Casimir bounds for Ni₁₂Cu₂ as an elongated hexagonal bipyramid

Sites 1…12 are Ni²⁺ (s = 1); sites 13, 14 are Cu²⁺ (s = 1/2). H = Σ J Sᵢ·Sⱼ over 30 bonds (model values, cm⁻¹):
J = 20 on the path 1–2–…–6, the path 7–8–…–12, 1–6, 1–7, 1–13, 2–8, 2–13, 3–9, 3–13, 4–10, 4–13, 5–11, 5–13, 6–12, 6–13, 7–12, 7–14, 8–14, 9–14, 10–14, 11–14, 12–14
Bound E₀, the lowest of its 2,125,764 energies, by splitting H into solvable pieces.

Bounds, including those in the coupled state's steps, are rounded outwards (lower ones down, upper ones up). Gaps, the slack and its shares come from the printed numbers.

If H is a sum of pieces, E₀ is at least the sum of their lowest eigenvalues. S(A) sums the spins on the sites A, so S(A)² = Σ s(s+1) + 2Σ Sᵢ·Sⱼ. Two such spins of sizes a and b, coupled to c (written a ⊗ b → c), have S(A)·S(B) = [c(c+1) − a(a+1) − b(b+1)]/2. Images are under the 24 symmetries generated by (1 2)(3 6)(4 5)(7 8)(9 12)(10 11), (1 6 5 4 3 2)(7 12 11 10 9 8) and (1 7)(2 8)(3 9)(4 10)(5 11)(6 12)(13 14).

Minimizing each bond, E₀ ≥ −18×20×1×(1 + 1) − 12×20×(1/2)×(1 + 1) = −960. That would need S₁·S(2,6,7,13) = −3×2 − 1 = −7, below its minimum −4.5.

A star is a site with some of its neighbours. A linear program shares the couplings among stars:
  10 S₁₃·S(1…6) ≥ −10×(1/2)×(6 + 1) = −35; likewise S₁₄·S(7…12)
  10 S₁·S(2,6,7,13) ≥ −10×1×(7/2 + 1) = −45 [12 images]
Pairs in several pieces get their full J: 2×10 = 20 on 1–2, 1–7, 1–13 (and pairs equivalent by symmetry). So E₀ ≥ −2×35 − 12×45 = −610. No weights do better: ⟨Sᵢ·Sⱼ⟩ = −1 on 1–2; −23/12 on 1–7; −7/12 on 1–13 (and images) obeys all such inequalities at this energy. But it makes S(1,2,13)² = 4.75 + 2×(−1 − 2×7/12) = 5/12, below its minimum 0.75.

Adding triangles:
  5 S₁·S(2,7) ≥ −5×1×(2 + 1) = −15 [24 images]
  5 S(1,2,13)² ≥ 5×(1/2)×(3/2) = 3.75 [12 images]
Pairs in several pieces get their full J: 10 + 2×5 = 20 on 1–2; 4×5 = 20 on 1–7; 2×10 = 20 on 1–13 (and pairs equivalent by symmetry). Subtract the squares' s(s+1) terms, 120×2 + 60×0.75 = 285. So E₀ ≥ −24×15 + 12×3.75 − 285 = −600. Bicliques such as S(1,3)·S(2,13) gain nothing.

S(A)², S(B)² and S(A)·S(B) commute, so mixed pieces are solvable too, bonded or not:
  −(1/10) S(1,13)·S(3,8,9,10) + (1/20) S(1,13)² + (1/40) S(3,8,9,10)² is least at 3/2 ⊗ 3 → 9/2: −(1/10)×(9/2) + (1/20)×(15/4) + (1/40)×12 = 3/80 [24 images]
  −(2/5) S₁₃·S(1,7,8,9,10) + (1/20) S(1,7,8,9,10)² is least at 1/2 ⊗ 2 → 5/2: −(2/5)×1 + (1/20)×6 = −1/10 [24 images]
  (153/20) S₁·S(2,6,7,13) + (11/10) S(2,6,7,13)² is least at 1 ⊗ 5/2 → 3/2: (153/20)×(−7/2) + (11/10)×(35/4) = −343/20 [12 images]
  −(1/5) S₁·S(3,4,5,13) + (1/20) S(3,4,5,13)² is least at 1 ⊗ 3/2 → 5/2: −(1/5)×(3/2) + (1/20)×(15/4) = −9/80 [12 images]
  (37/20) S(1,13)·S(2,6,7) + (99/40) S(1,13)² − (11/10) S(2,6,7)² is least at 1/2 ⊗ 3 → 5/2: (37/20)×(−2) + (99/40)×(3/4) − (11/10)×12 = −2407/160 [12 images]
  (2/5) S₁·S₇ ≥ −(2/5)×1×(1 + 1) = −4/5; likewise S₂·S₈, S₃·S₉, S₄·S₁₀, S₅·S₁₁ and S₆·S₁₂
  −(1/5) S₁·S₈ ≥ −(1/5)×1×1 = −1/5 [12 images]
  −(1/4) S₁·S₁₄ ≥ −(1/4)×1×(1/2) = −1/8 [12 images]
Pairs in several pieces get their full J: 2×153/20 + 2×37/20 + 8×1/10 + 4×1/20 = 20 on 1–2; 11/5 + 5×1/10 + 2×1/20 − 2×1/10 − 2×1/5 − 11/5 = 0 on 1–3; 4×1/10 − 2×1/5 = 0 on 1–4; 2×153/20 + 2×37/20 + 2/5 + 4×1/10 + 4×1/20 = 20 on 1–7; 2×11/5 + 2×1/10 + 4×1/20 − 2×1/10 − 1/5 − 2×11/5 = 0 on 1–8; 2×1/10 − 2×1/10 = 0 on 1–9; 4×1/10 − 4×1/10 = 0 on 1–10; 153/20 + 99/20 + 2×11/5 + 2×37/20 + 5×1/10 − 2×1/10 − 1/5 − 2×2/5 = 20 on 1–13; 11/5 + 37/20 − 6×1/10 − 1/4 − 8×2/5 = 0 on 1–14 (and pairs equivalent by symmetry). Subtract the squares' s(s+1) terms, (411/10)×2 + (447/10)×(3/4) = 4629/40. So E₀ ≥ 24×3/80 − 24×1/10 − 12×343/20 − 12×9/80 − 12×2407/160 − 6×4/5 − 12×1/5 − 12×1/8 − 4629/40 = −2568/5.

Any state's mean energy bounds E₀ from above. A collinear state with 2, 4, 6, 7, 9, 11 down frustrates 1–13, 3–13, 5–13, 8–14, 10–14, 12–14 and gives −18×20 − 6×10 + 6×10 = −360. In a coupled state Sᵢ acts as gᵢS(A) (projection theorem), with g = 1 at first. Joining A to B adds the energy K times the product S(A)·S(B), where K = Σ J gᵢgⱼ over the bonds between them:
  Align S(1,5,12) to 3: g = 1/3.
  Align S(2,13) to 3/2: g = 1/3 for s = 1/2 and 2/3 for s = 1, inner bonds 20×0.5 = 10.
  Align S(4,9,11) to 3: g = 1/3.
  Align S(8,14) to 3/2: g = 1/3 for s = 1/2 and 2/3 for s = 1, inner bonds 20×0.5 = 10.
  S(4,9,11) with S₁₀, 3 ⊗ 1 → 2: product (6 − 12 − 2)/2 = −4, K = 3×20×(1/3) = 20, energy −80; g scales by (12 − 4)/6 = 4/3 and −1/3.
  S(2,13) with S(4,9,10,11), 3/2 ⊗ 2 → 7/2: product (15.75 − 3.75 − 6)/2 = 3, K = 20×(1/3)×(4/9) = 80/27, energy 80/9; g scales by (3.75 + 3)/15.75 = 3/7 and 4/7.
  S(1,5,12) with S₆, 3 ⊗ 1 → 2: product (6 − 12 − 2)/2 = −4, K = 3×20×(1/3) = 20, energy −80; g scales by (12 − 4)/6 = 4/3 and −1/3.
  S(2,4,9,10,11,13) with S₃, 7/2 ⊗ 1 → 5/2: product (8.75 − 15.75 − 2)/2 = −4.5, K = 20×(2/7) + 2×20×(16/63) + 20×(1/7) = 1180/63, energy −590/7; g scales by (15.75 − 4.5)/8.75 = 9/7 and −2/7.
  S(1,5,6,12) with S(8,14), 2 ⊗ 3/2 → 7/2: product (15.75 − 6 − 3.75)/2 = 3, K = 20×(1/3)×(4/9) = 80/27, energy 80/9; g scales by (6 + 3)/15.75 = 4/7 and 3/7.
  S(2,3,4,9,10,11,13) with S₇, 5/2 ⊗ 1 → 7/2: product (15.75 − 8.75 − 2)/2 = 2.5, K = 0, energy 0; g scales by (8.75 + 2.5)/15.75 = 5/7 and 2/7.
  S(1,5,6,8,12,14) with S(2,3,4,7,9,10,11,13), 7/2 ⊗ 7/2 → 0: product (0 − 15.75 − 15.75)/2 = −15.75, K > 14.73645, energy < −232.099.
So E₀ ≤ 2×10 − 2×80 + 2×80/9 − 590/7 − 232.099 < −438.60, with S = 0.

method | certified E₀ | relative gap to −471.89
30 bonds | ≥ −960.00 | 103%
+ 246 stars | ≥ −610.00 | 29%
+ 12 triangles | ≥ −600.00 | 27%
+ 18 bicliques | ≥ −600.00 | 27%
114 pieces as above | ≥ −513.60 | 8.8%
best mixed pieces found on pairs, ≤ 6 connected sites, stars or bicliques (0.2 s) | ≥ −511.21 | 8.3%
SDP, ⟨O†O⟩ ≥ 0 for O linear in the spins (10 moments, <0.1 s) | ≥ −742.51 | 57%
SDP, O quadratic (233 moments, 0.3 s) | ≥ −480.79 | 1.9%
collinear | ≤ −360.00 | 24%
coupled | ≤ −438.60 | 7.1%
matrix-product state (80 multiplets kept, S = 0, 2 s) | ≤ −471.89 | 0

Uncertified ⟨Sᵢ·Sⱼ⟩, averaged over images, in the matrix-product state (coupled state in brackets): −1.185 (−1.180) on 1–2, −1.306 (−1.178) on 1–7, −0.128 (−0.059) on 1–13. The last split's slack, −471.89 + 513.6 = 41.71, divides among its pieces by how far their means in that state (from unrounded correlations) exceed their minima:
piece | mean | minimum | share with images
1.85 S(1,13)·S(2,6,7) + 2.475 S(1,13)² − 1.1 S(2,6,7)² | −13.22 | −2407/160 | 52%
7.65 S₁·S(2,6,7,13) + 1.1 S(2,6,7,13)² | −16.35 | −17.15 | 23%
−0.4 S₁₃·S(1,7,8,9,10) + 0.05 S(1,7,8,9,10)² | 0.08 | −0.1 | 10%
0.4 S₁·S₇ | −0.52 | −0.8 | 4%
−0.1 S(1,13)·S(3,8,9,10) + 0.05 S(1,13)² + 0.025 S(3,8,9,10)² | 0.095 | 0.0375 | 3%
−0.25 S₁·S₁₄ | −0.02 | −0.125 | 3%
−0.2 S₁·S(3,4,5,13) + 0.05 S(3,4,5,13)² | −0.01 | −0.1125 | 3%
−0.2 S₁·S₈ | −0.17 | −0.2 | 1%
Rounding makes the shares total 99%.